Density-matrix bounds for triplet H₂AlCH as the C–H1 bond stretches, (6e, 7o)

The model geometry, chosen for the triplet, is planar C2v, with these bond lengths in Å: Al–C 1.90; C–H1 1.09; Al–H2, Al–H3 1.59. Angles: Al–C–H1 180°, H2–Al–C 119°. From there C–H1 is set to r = 0.9, 1.09, 1.3, 1.6, 1.9, 2.2 and 2.7 Å, the pieces moving rigidly. At each point H is the Coulomb Hamiltonian of 6 electrons in the 7 natural orbitals of a ³A₂ CASSCF/cc-pVDZ solution, with 8 inner orbitals (5 a₁, 1 b₁, 2 b₂) kept full. This finite model is defined by its integrals in double precision, and its lower bounds say nothing about the continuum.

Orbitals at 1.09 Å (C2v labels; main atomic weights; outer means beyond the valence shells):
1 (a₁): σ(Al–C); C 2s 38%, C 2p 31%, Al 3p 21%
2 (a₁): σ(C–H1); H1 1s 43%, C 2p 30%
3 (b₂): C 2p
4 (b₁): C 2pπ
5 (a₁): σ*(Al–C, C–H1); H1 1s 41%, C 2s 32%
6 (a₁): σ*(Al–C, C–H1); C 2p 29%, Al 3s 21%, Al 3p 20%, non-valence 10%
7 (b₁): partly outer C p

E(r) is H's lowest triplet eigenvalue, in millihartree (mEh) from −281.428 hartree. The correlation energy will mean its depth below Φ, the high-spin determinant of these orbitals with most weight in that state. How do the lower bounds hold up along this path, and what do they prove about its shape?

Energy bounds are rounded outwards (lower ones down, upper ones up). The gaps and percentages that follow come from the printed numbers.

⟨H⟩ is linear in the one- and two-electron density matrices (the moments), so its minimum under conditions that every state obeys is a lower bound, here certified in interval arithmetic. The minimizing moments are called the optimum. With annihilators a, occupations n = a†a and their total N, ⟨B†B⟩ ≥ 0 for any linear combination B of monomials aa (D), a†a† (Q) or a†a (G). For aaa (T1) or a†aa (T2), the three-electron terms cancel in ⟨B†B + BB†⟩ ≥ 0. With S_z = S = 1, the sum rules are ⟨X(N↑ − 4)⟩ = ⟨X(N↓ − 2)⟩ = ⟨XS₊⟩ = 0 for X = 1 or a†a.

Full CI gives the trial state Ψ (³A₂), which is numerically exact, so the gaps below are the lower bounds' own slack.
r | natural occupations | weight of Φ | correlation energy | E ≤
0.9 Å | 1.99 1.98 1.00 0.99 0.02 0.01 0.01 | 0.97 | 42.6 | −9.145
1.09 Å | 1.98 1.98 1.00 0.99 0.03 0.02 0.01 | 0.97 | 48.4 | −48.198
1.3 Å | 1.98 1.95 1.00 0.99 0.05 0.02 0.01 | 0.95 | 56.2 | −31.713
1.6 Å | 1.98 1.89 1.00 0.99 0.11 0.02 0.01 | 0.92 | 71.3 | 16.229
1.9 Å | 1.98 1.77 1.00 0.99 0.23 0.02 0.01 | 0.84 | 93.6 | 57.002
2.2 Å | 1.98 1.56 1.00 0.99 0.44 0.02 0.01 | 0.70 | 125 | 81.114
2.7 Å | 1.98 1.27 1.00 0.99 0.73 0.01 0.01 | 0.49 | 185 | 95.185
At 2.7 Å, Φ is a poor reference. It may lie well above the Hartree–Fock determinant, which would make the relative gaps there look smaller.

Lower bounds, with each gap as a share of the correlation energy:
r | DQ | DQG | DQG+T1 | DQG+T1+T2
0.9 Å | −97.3 (207%) | −13.11 (9.3%) | −9.743 (1.4%) | −9.191 (0.11%)
1.09 Å | −151.5 (213%) | −52.69 (9.3%) | −48.903 (1.5%) | −48.264 (0.14%)
1.3 Å | −149.3 (209%) | −37.01 (9.4%) | −32.672 (1.7%) | −31.807 (0.17%)
1.6 Å | −118.1 (188%) | 9.60 (9.3%) | 14.693 (2.2%) | 16.083 (0.20%)
1.9 Å | −96.0 (163%) | 49.12 (8.4%) | 54.67 (2.5%) | 56.792 (0.22%)
2.2 Å | −92.4 (139%) | 72.31 (7.0%) | 78.10 (2.4%) | 80.861 (0.20%)
2.7 Å | −97.8 (104%) | 86.16 (4.9%) | 92.01 (1.7%) | 94.965 (0.12%)
mean seconds | 0.2 | 0.4 | 0.7 | 4.1

Next is the DQG optimum, uncertified. An eigenvalue is the least value of a condition's mean square over B with coefficients of norm 1 (– if above −10⁻⁵).
r | DQG gap | largest difference from Ψ's occupations | T1 eigenvalue | T2 eigenvalue | gap closed by T1
0.9 Å | 3.965 | 0.0039 | −0.0033 | −0.0061 | 85%
1.09 Å | 4.492 | 0.0047 | −0.0040 | −0.0073 | 84%
1.3 Å | 5.297 | 0.0052 | −0.0046 | −0.0092 | 82%
1.6 Å | 6.629 | 0.0068 | −0.0056 | −0.012 | 77%
1.9 Å | 7.882 | 0.0099 | −0.0078 | −0.013 | 70%
2.2 Å | 8.804 | 0.013 | −0.0099 | −0.014 | 66%
2.7 Å | 9.025 | 0.033 | −0.012 | −0.016 | 65%

At 1.09 Å, Ψ has the leading weights |2211000⟩ 0.967, |2111100⟩ 0.0051, |2011200⟩ 0.0049 (digits are occupations of that point's natural orbitals, in order). The DQG optimum violates T1, for example on orbitals 1 [σ(Al–C)], 2 [σ(C–H1)] and 5, 6 [σ*(Al–C, C–H1)]. Take B₁ = a₆↑a₅↓a₂↑ and B₂ = a₆↑a₅↓a₁↑ (braces are anticommutators).
rounded mean of | Ψ | DQG
{B₁†, B₁} = n₂↑n₅↓n₆↑ + (1−n₂↑)(1−n₅↓)(1−n₆↑) = 1 − n₂↑ − n₅↓ − n₆↑ + n₂↑n₅↓ + n₂↑n₆↑ + n₅↓n₆↑ | 0.0041 | 0.0028
{B₂†, B₂} = n₁↑n₅↓n₆↑ + (1−n₁↑)(1−n₅↓)(1−n₆↑) | 0.0033 | 0.0025
{B₁†, B₂} = [n₅↓n₆↑ − (1−n₅↓)(1−n₆↑)]a†₂↑a₁↑ = −(1 − n₅↓ − n₆↑)a†₂↑a₁↑ | −0.0027 | −0.0046
In the last column the cross term's size exceeds the Cauchy–Schwarz limit √(0.0028×0.0025) = 0.0026. For B = B₁ + B₂, ⟨B†B + BB†⟩ = 0.0028 + 0.0025 − 2×0.0046 = −0.0039, against 0.0020 in Ψ. Alone, this 2×2 block gives E ≥ −52.60, closing 2.0% of the gap.

That optimum also violates T2, for example on orbitals 2 [σ(C–H1)], 4 [C 2pπ], 5 [σ*(Al–C, C–H1)] and 7 [partly outer C p]. Take B₁ = a†₂↓a₇↑a₅↑ and B₂ = a†₄↓a₇↑a₄↑.
rounded mean of | Ψ | DQG
{B₁†, B₁} = (1−n₂↓)n₅↑n₇↑ + n₂↓(1−n₅↑)(1−n₇↑) = n₂↓ − n₂↓n₅↑ − n₂↓n₇↑ + n₅↑n₇↑ | 0.9736 | 0.9786
{B₂†, B₂} = n₄↑(1−n₄↓)n₇↑ + (1−n₄↑)n₄↓(1−n₇↑) | 0.0022 | 0.0005
{B₁†, B₂} = −[n₇↑ + (1−n₇↑)]a†₄↓a†₅↑a₄↑a₂↓ = −a†₄↓a†₅↑a₄↑a₂↓ | 0.0327 | 0.0354
In the last column the cross term's size exceeds the Cauchy–Schwarz limit √(0.9786×0.0005) = 0.0221. For B = B₁ − 19B₂, ⟨B†B + BB†⟩ = 0.9786 + 361×0.0005 − 38×0.0354 = −0.1861, against 0.5252 in Ψ. Alone, this 2×2 block gives E ≥ −52.67, closing 0.4% of the gap.

At 2.7 Å, where the DQG gap is largest in mEh, Ψ has the leading weights |2211000⟩ 0.489, |2111100⟩ 0.266, |2011200⟩ 0.225. The DQG optimum violates T2, for example on orbitals 2 [σ(C–H1)], 4 [C 2pπ], 5 [σ*(C–H1)] and 7 [partly outer]. Take B₁ = a†₂↓a₇↑a₅↑ and B₂ = a†₄↓a₇↑a₄↑.
rounded mean of | Ψ | DQG
{B₁†, B₁} = (1−n₂↓)n₅↑n₇↑ + n₂↓(1−n₅↑)(1−n₇↑) = n₂↓ − n₂↓n₅↑ − n₂↓n₇↑ + n₅↑n₇↑ | 0.495 | 0.488
{B₂†, B₂} = n₄↑(1−n₄↓)n₇↑ + (1−n₄↑)n₄↓(1−n₇↑) | 0.068 | 0.060
{B₁†, B₂} = −[n₇↑ + (1−n₇↑)]a†₄↓a†₅↑a₄↑a₂↓ = −a†₄↓a†₅↑a₄↑a₂↓ | −0.180 | −0.178
In the last column the cross term's size exceeds the Cauchy–Schwarz limit √(0.488×0.060) = 0.171. For B = B₁ + 3B₂, ⟨B†B + BB†⟩ = 0.488 + 9×0.060 − 6×0.178 = −0.040, against 0.027 in Ψ. Alone, this 2×2 block gives E ≥ 86.24, closing 0.9% of the gap.

That optimum also violates T1, for example on orbitals 1 [σ(Al–C)], 4 [C 2pπ] and 7 [partly outer]. For B = a₇↑a₄↑a₁↓, {B†, B} = n₁↓n₄↑n₇↑ + (1−n₁↓)(1−n₄↑)(1−n₇↑) = 1 − n₁↓ − n₄↑ − n₇↑ + n₁↓n₄↑ + n₁↓n₇↑ + n₄↑n₇↑ has the mean 0.002 in Ψ, but −0.003 in that optimum. Alone, this inequality gives E ≥ 86.18, closing 0.2% of the gap.

One point's lower bound and another's upper bound enclose E(2.7 Å) − E(1.09 Å), which the trial energies put at 143.383.
conditions | at least | at most | width over that
DQG | 86.16 − (−48.198) = 134.358 | 95.185 − (−52.69) = 147.875 | 9.4%
DQG+T1 | 92.01 − (−48.198) = 140.208 | 95.185 − (−48.903) = 144.088 | 2.7%
DQG+T1+T2 | 94.965 − (−48.198) = 143.163 | 95.185 − (−48.264) = 143.449 | 0.20%
DQG proves that 1.09 Å is the lowest of these points in this orbital space, whereas DQ cannot rule out 0.9 Å, 1.3 Å, 1.6 Å, 1.9 Å, 2.2 Å or 2.7 Å.